A donor in a parabolic dot

The confinement has ω_x = 2, ω_y = 2 and ω_z = 1. In effective atomic units and without spin, H = ½p² + 2x² + 2y² + ½z² − 1/r. Enclose E, the lowest level with L_z = m = 2 and even parity under z → −z, in the 3D continuum.

Bounds, including intermediate ones, are rounded outwards (lower ones down, upper ones up), and each ε up to which W ≥ 0 is proved is rounded down. Gaps and percentages come from the printed numbers.

Expanded, H = H₀ − 1/r with H₀ = ½p² + 2ρ² + ½z², where ρ² = x² + y². Its transverse frequency is 2. Its spectrum in the sector starts at E₀ = 3·2 + 0.5·1 = 6.5.

Dropping the harmonic terms leaves the Coulomb level n = 3, so E ≥ −1/18. The tangent 2ρ² ≥ 3.9191 − 1.92/ρ² turns |m| = 2 into 0.4 and n into 1.4, so dropping the well in z, E ≥ 3.6639. Giving 0.06p² to the attraction puts its level n = 3 at −(1/18)/0.12. Then H₀ − 0.06p² starts at 6.5·√0.88 ≥ 6.0975. Together, E ≥ 5.6345. From above, the trial function r² e^(−λr) with nℓ = 3d has ⟨H⟩ = 0.5λ² − (1/3)λ + 25/λ², and λ = 2.7 gives E ≤ 6.1744.

To prove E ≥ ε, show that H − ε has no negative eigenvalue. For a share t of the kinetic energy, write H − ε = [t(p² + λ²)/2 − 1/r] + W. The bracket is diagonal in the Sturmians, which are Coulomb functions with the common exponent λ and ⟨1/r⟩ = 1. Its entries are tλn − 1, with n = radial nodes + ℓ + 1, so only the first few are negative. If W ≥ 0, then W ≥ WP(PWP)⁻¹PW for any projector P (Aronszajn), and with P on a few Sturmians that leaves a finite matrix. For one function φ, with w = ⟨s, Wφ⟩ on each Sturmian s, the determinant changes sign, so that one negative eigenvalue is lifted, if ⟨φ, Wφ⟩ + Σw²/(tλn − 1) < 0. Sturmians left out of a table have w = 0.

Take t = 0.106, λ = 3 and ε = 5.668. Then H₀ − 0.053p² starts at 6.5·√0.894 ≥ 6.1458. That is at least ε + tλ²/2 = 6.145, so W ≥ 0. For the single Sturmian φ with nℓ = 3d,
  Wφ = [8.046/r − 10.168 + 2ρ² + ½z²]φ.
The table has each operator's element between s and φ at λ = 1. By scaling, w is their sum with the weights −10.168/3 ≈ −3.38933, 2/3³ ≈ 0.0740741 and 0.5/3³ ≈ 0.0185185, plus 8.046 for s = φ.
s (nℓ) | overlap | ρ² | z² | w | tλn − 1 | w²/(tλn − 1)
3d | 3 | 36 | 6 | 0.6558 | −0.046 | −9.349
4d | −√6/2 | −18√6 | −3√6 | 0.7490 | 0.272 | 2.063
5d | 0 | 36√21/7 | 6√21/7 | 1.818 | 0.59 | 5.602
5g | 0 | −30√7/7 | 30√7/7 | −0.6299 | 0.59 | 0.6725
6d | 0 | −9√14/7 | −3√14/14 | −0.3712 | 0.908 | 0.1518
6g | 0 | 3√70/7 | −3√70/7 | 0.1992 | 0.908 | 0.04370
The last column and ⟨φ, Wφ⟩ = 0.6558 add up to −0.16 < 0. That lifts the bracket's only negative entry, so E ≥ 5.668.

Now P takes all Sturmians with n ≤ N. The upper bound is Rayleigh–Ritz's in the same shells, with its own λ, and both are checked in interval arithmetic.
N | functions | λ | t | lower | upper | gap/binding | seconds, given λ
3 | 1 | 3 | 0.106 | 5.668 | 6.18 | 0.62 | 0.01
4 | 2 | 4 | 0.0731 | 5.673 | 5.90 | 0.28 | 0.01
5 | 4 | 3.5 | 0.0871 | 5.6769 | 5.739 | 0.076 | 0.009
7 | 9 | 3.5 | 0.08681 | 5.67975 | 5.6874 | 0.0093 | 0.01
9 | 16 | 4 | 0.07248 | 5.680137 | 5.68090 | 9.3e-4 | 0.01
12 | 30 | 5 | 0.05191 | 5.680169 | 5.680247 | 9.5e-5 | 0.02
16 | 56 | 5 | 0.0519 | 5.6802350 | 5.68023636 | 1.7e-6 | 0.03
22 | 110 | 6 | 0.038 | 5.68023632517 | 5.68023632538 | 2.6e-10 | 0.02
The binding energy obeys 0.81976367462 ≤ E₀ − E ≤ 0.81976367483, and relative gaps use its lower end. The earlier lower bounds fall short of the best upper one by 700% (free atom), 246% (tangent), 5.6% (shared kinetic energy) and 1.5% (one-function projection).

Keeping only the lowest angular momenta, at N = 12 and the same λ, with t searched afresh:
max ℓ | its weight in ψ at N = 22 (uncertified) | lower | upper
2 | 0.9646 | 5.6771 | 5.772
4 | 0.0340 | 5.68016 | 5.6870
6 | 0.0013 | 5.680169 | 5.68065
8 | 5.1e-5 | 5.680169 | 5.680266

At N = 12 and λ = 5, a small t leaves more Sturmians with tλn < 1, and a large t makes W ≥ 0 fail sooner:
t | 1/(tλ) | W ≥ 0 is proved up to ε = | lower
0.005 | 40.0 | 6.4212 | none found
0.01 | 20.0 | 6.3424 | none found
0.03 | 6.67 | 6.0267 | 5.67956
0.05191 | 3.85 | 5.680169 | 5.680169
0.1 | 2.00 | 4.9164 | 4.916

The best Ritz function's moments (uncertified), with the first trial's in brackets, are ⟨1/r⟩ ≈ 0.838 (0.900), ⟨ρ²⟩ ≈ 1.42 (1.65) and ⟨z²⟩ ≈ 0.426 (0.274).

Other levels, bounded the same way:
sector | level | lower | upper | level − E ≥ | ≤
m = 0, even in z | 1 | 0.89054 | 0.89055 | −4.78970 | −4.78968
m = 0, odd in z | 1 | 2.60537 | 2.60541 | −3.07487 | −3.07482
m = 1, even in z | 1 | 3.47509 | 3.47512 | −2.20515 | −2.20511

The sector's lowest level of H + gρ² is concave in g, and its slope is the mean ⟨ρ²⟩. So the chords between lower bounds at ±g and E ≤ 5.68023632538 enclose that mean.
g | lower at g | lower at −g | mean ≥ | ≤
0.6 | 6.47749855691 | 4.75679646548 | 1.32 | 1.54
0.06 | 5.76473017510 | 5.59451522216 | 1.408 | 1.429
0.006 | 5.68874004658 | 5.67172033452 | 1.4172 | 1.4194